Hydrogen in a hard sphere with an axial octupole

In atomic units and without spin, H = ½p² − 1/r + 0.003(2z³ − 3x²z − 3y²z) in the continuum ball r < 6, with ψ = 0 at its wall. Enclose E, the lowest level with L_z = 0. Levels are counted within that sector.

Bounds are rounded outwards (lower ones and floors down, upper ones up). Gaps come from the printed numbers.

Split off U = 0.003(2z³ − 3x²z − 3y²z), which is at least −1.296 in the ball. The rest separates, and local energies bound its first levels:
level | orbital | at least | with U = −1.296
1 | 1s | −0.4993 | −1.7953
2 | 2p | −0.0556 | −1.3516
3 | 2s | 0.0127 | −1.2833
4 | 3d | 0.1803 | −1.1157
5 | 4f | 0.4215 | −0.8745
6 | 3p | 0.4215 | −0.8745
7 | 3s | 0.6317 | −0.6643
8 | 5g | 0.6875 | −0.6085
9 | 4d | 0.8020 | −0.4940
10 | 6h | 0.9829 | −0.3131
11 | 5f | 1.1933 | −0.1027

Try f = (6 − r)Y(0, 0), where Y(ℓ, m) are normalized spherical harmonics with Condon–Shortley signs.
  (2z³ − 3x²z − 3y²z)Y(0, 0) = r³[(2√7/7)Y(3, 0)], and ⟨r³⟩ = 270/7.
With ⟨½p²⟩ = 5/36 and ⟨1/r⟩ = 5/12, E ≤ 5/36 − 5/12 ≤ −0.2777, and the variance is 0.09942. Temple's bound E ≥ ⟨H⟩ − variance/(ρ − ⟨H⟩) needs a floor ρ under level 2 but above ⟨H⟩, and −1.3516 is too low.

To raise it, replace U by sU − 1.296(1 − s), so that every level rises with s. A floor ρ for one level then stays valid at larger s. There, each negative root of (H − ρ)v = μ(H − ρ)²v in a basis gives a floor ρ + 1/μ for one of the levels below (Lehmann). With 105 polynomials, and each s chosen beforehand from their Ritz values:
s | floor used | new floors, from level 1 | seconds, given the matrices
0.15 | −0.1027 for level 11 | −1.6010, −1.1584, −1.0900, −0.9226, −0.6820, −0.6807, −0.4694, −0.4136, −0.3015, −0.1175 | 0.005
0.25 | −0.1175 for level 10 | −1.4714, −1.0309, −0.9624, −0.7951, −0.5557, −0.5520, −0.3389, −0.2832, −0.1750 | 0.005
0.3 | −0.1750 for level 9 | −1.4066, −0.9676, −0.8989, −0.7318, −0.4931, −0.4879, −0.2736, −0.2178 | 0.005
0.45 | −0.2736 for level 7 | −1.2124, −0.7796, −0.7102, −0.5433, −0.3071, −0.2961 | 0.004
0.6 | −0.3071 for level 5 | −1.0182, −0.5946, −0.5239, −0.3567 | 0.004
0.7 | −0.3567 for level 4 | −0.8887, −0.4733, −0.4011 | 0.006
0.75 | −0.4011 for level 3 | −0.8240, −0.4134 | 0.004
With ρ = −0.4134 as the floor for level 2, the single function f still gives nothing.

Lehmann's lower bound is Temple's for the best mixture. Here it and Ritz's upper bound use polynomials in r, x, y and z that vanish at the wall, and Δ ≈ 0.378 is the distance to level 2.
degree | functions | Lehmann from −0.4134 | Ritz | gap/Δ | seconds, given the matrices
1 | 1 | no bound | −0.2777 | – | 0.004
2 | 3 | no bound | −0.3994 | – | 0.004
3 | 6 | −2.2 | −0.4 | 4.8 | 0.003
4 | 10 | −0.90 | −0.49 | 1.1 | 0.004
5 | 15 | −0.550 | −0.500 | 0.13 | 0.003
7 | 28 | −0.50096 | −0.50053 | 0.0011 | 0.004
9 | 45 | −0.5005491 | −0.5005421 | 1.9e-5 | 0.004
11 | 66 | −0.50054272 | −0.50054238 | 9.0e-7 | 0.005
The first floor, −1.3516, is below E itself.

The best function has ⟨2z³ − 3x²z − 3y²z⟩ ≈ −0.932 (f has 0), and its largest weights are 0.9984 on Y(0, 0), 0.0015 on Y(3, 0), 3.7e-5 on Y(2, 0), 1.3e-5 on Y(4, 0) and 1.1e-5 on Y(6, 0) (uncertified).

Scaling the applied field:
factor | steps in s | level 2's floor before | after | lower | upper
0.1 | 1 | −0.1852 | −0.0561 | −0.499289 | −0.499288
0.3 | 2 | −0.4444 | −0.0604 | −0.499383 | −0.499381
0.7 | 7 | −0.9628 | −0.0845 | −0.499868 | −0.499867
1 | 7 | −1.3516 | −0.4134 | −0.500543 | −0.500542
At factor 1.3 no bound was found.